Building a superpotential for a hybrid string potential for bottomonium, one function at a time

In the continuum in three dimensions, H = −0.2∇² + V(r), in GeV and GeV⁻¹, for two quarks of mass 5, with V(r) = √(1.25 + 0.04r²) + 0.05/r. Bound the lowest level E with ℓ = 2 and with ℓ = 4 by factorizing H. Errors are relative to the kinetic energy.

Bounds are rounded outwards (lower ones down, upper ones up). Errors come from the printed numbers, unless stated otherwise; those marked "under" are worst cases, rounded up.

For ℓ = 2 and any φ(r), let A = d/dr − 3/r + φ. On reduced radial functions H = 0.2A†A + L, where L = V + 0.2(φ′ + 6φ/r − φ²), so E ≥ inf L (Barta), as A†A ≥ 0. If the solution of Au = 0 has a finite norm and energy, it gives the upper bound ⟨L⟩. Maximizing inf L is a convex problem. Of 32 candidate terms, each step adds the one that does best and can be rounded and proved in interval arithmetic, with near ties going to the shorter formula. A few of the others, picked by rank, are compared with it, using unrounded and uncertified optima. The tables give each step's bounds, L at a few radii, and the time to round and prove the lower bound. Errors are measured from the middle of the node count's interval.

1. Alone, r/√(100 + r²) leaves an error of 2.2%. Using r/(100 + r²) instead would make it 2.5 times as large, and using r e^(−0.01r²) instead would make it 2.9 times as large. With φ = 2.8r/√(100 + r²), L = 0.05/r + √(1.25 + 0.04r²) + 3.92/√(100 + r²) − 1.568r²/(100 + r²) − 0.56r²/(100 + r²)^(3/2) ≥ 1.5264, tightest at r ≈ 3.4. Here u = r³ exp(−2.8√(100 + r²)).
2. Adding r e^(−0.1r) removes 91% of the error. That gain would be 99% as large with r/√(25 + r²), 58% with a constant and under 1% with 1/r. With φ = 3.63r/√(100 + r²) − 0.1082r e^(−0.1r), L = 0.05/r + √(1.25 + 0.04r²) − 0.15148e^(−0.1r) + 0.002164r e^(−0.1r) − 0.002341448r²e^(−0.2r) + 5.082/√(100 + r²) + 0.1571064r²e^(−0.1r)/√(100 + r²) − 2.63538r²/(100 + r²) − 0.726r²/(100 + r²)^(3/2) ≥ 1.53014, tightest at r ≈ 2.4 and 4.3. Here u = r³ exp(−3.63√(100 + r²) − 10.82e^(−0.1r) − 1.082r e^(−0.1r)).
3. Adding r e^(−0.01r²) removes 27% of the error. That gain would be 78% as large with r e^(−0.2r), 5.6% with a constant and under 1% with 1/r. With φ = 3.8r/√(100 + r²) − 0.08r e^(−0.1r) − 0.0402r e^(−0.01r²), φ′ = 380/(100 + r²)^(3/2) + 0.008(r − 10)e^(−0.1r) + 0.000804(r² − 50)e^(−0.01r²) and L ≥ 1.53024, tightest at r ≈ 2.7 and 4.6.
4. Adding 1/(5 + r) removes 99.6% of the error. That gain would be 99.9% as large with e^(−0.1r). With φ = 3.7579r/√(100 + r²) + 0.01166r e^(−0.1r) − 0.10099r e^(−0.01r²) − 0.208274/(5 + r), φ′ = 375.79/(100 + r²)^(3/2) + 0.001166(10 − r)e^(−0.1r) + 0.0020198(r² − 50)e^(−0.01r²) + 0.208274/(5 + r)² and L ≥ 1.5305152, tightest at r ≈ 2.8 and 4.5.

A validated node count gives 1.530516257 < E < 1.530516258, with a kinetic energy near 0.185.
step | lower | error | upper | error | L(1) | L(2.5) | L(3.5) | L(4.5) | L(6) | time
1 | 1.5264 | 2.2% | 1.53067 | 0.083% | 1.5598 | 1.5296 | 1.5265 | 1.5312 | 1.5568 | 30 ms
2 | 1.53014 | 0.20% | 1.5305203 | 0.0022% | 1.5418 | 1.53016 | 1.53032 | 1.53021 | 1.53492 | 80 ms
3 | 1.53024 | 0.15% | 1.5305176 | 0.00073% | 1.5448 | 1.53031 | 1.53035 | 1.53025 | 1.53183 | 0.1 s
4 | 1.5305152 | 0.00057% | 1.5305162576 | under 4×10⁻⁷% | 1.5305410 | 1.5305157 | 1.5305155 | 1.5305153 | 1.5305182 | 0.3 s

Refitting without one term multiplies the final unrounded error by 6100 (r/√(100 + r²)), 33 (r e^(−0.1r)), 360 (r e^(−0.01r²)) and 260 (1/(5 + r)). At step 3 the dual optimum (uncertified), the lowest-energy distribution that these terms can't rule out, puts probabilities 0.60 and 0.40 at r ≈ 2.73 and 4.68. Its ⟨r⟩ ≈ 3.51 and ⟨V⟩ ≈ 1.35 compare with the true 3.51 and 1.35.

For ℓ = 4, L = V + 0.2(φ′ + 10φ/r − φ²).

1. Alone, r/(400 + r²) leaves an error of 0.27%. Using r e^(−0.0025r²) instead would make it 1.4 times as large, and using r e^(−0.05r) instead would make it 10 times as large. With φ = 108.7r/(400 + r²), L = 0.05/r + √(1.25 + 0.04r²) + 239.14/(400 + r²) − 2406.618r²/(400 + r²)² ≥ 1.73947, tightest at r ≈ 4.6. Here u = r⁵ (400 + r²)^(−54.35).
2. Adding r/√(400 + r²) removes 78% of the error. That gain would be 86% as large with r e^(−0.05r). With φ = 80r/(400 + r²) + 1.406r/√(400 + r²), L = 0.05/r + √(1.25 + 0.04r²) + 3.0932/√(400 + r²) + 176/(400 + r²) − 0.3953672r²/(400 + r²) − 45.2732r²/(400 + r²)^(3/2) − 1312r²/(400 + r²)² ≥ 1.74006, tightest at r ≈ 3.5 and 5.6. Here u = r⁵ (400 + r²)⁻⁴⁰ exp(−1.406√(400 + r²)).
3. Adding r e^(−0.0025r²) removes 24% of the error. That gain would be 39% as large with r/√(25 + r²). With φ = 225r/(400 + r²) + 0.7r/√(400 + r²) − 0.32664r e^(−0.0025r²), φ′ = −225(20 + r)(r − 20)/(400 + r²)² + 280/(400 + r²)^(3/2) + 0.0016332(r² − 200)e^(−0.0025r²) and L ≥ 1.7401, tightest at r ≈ 3.8 and 5.7.

A validated node count gives 1.740225286 < E < 1.740225287, with a kinetic energy near 0.282.
step | lower | error | upper | error | L(2) | L(3.5) | L(4.5) | L(5.6) | L(7) | time
1 | 1.73947 | 0.27% | 1.7402340 | 0.0031% | 1.74538 | 1.73999 | 1.73948 | 1.74024 | 1.74646 | 30 ms
2 | 1.74006 | 0.059% | 1.74022596 | 0.00024% | 1.74360 | 1.74007 | 1.74017 | 1.74006 | 1.74155 | 60 ms
3 | 1.7401 | 0.044% | 1.74022560 | 0.00011% | 1.74424 | 1.74013 | 1.74015 | 1.74011 | 1.74067 | 0.1 s

At step 3 the dual optimum (uncertified), the lowest-energy distribution that these terms can't rule out, puts probabilities 0.64 and 0.36 at r ≈ 3.8 and 5.8. Its ⟨r⟩ ≈ 4.52 and ⟨V⟩ ≈ 1.46 compare with the true 4.52 and 1.46.

These factorizations alone put the excitation energy between 0.20958 and 0.20972.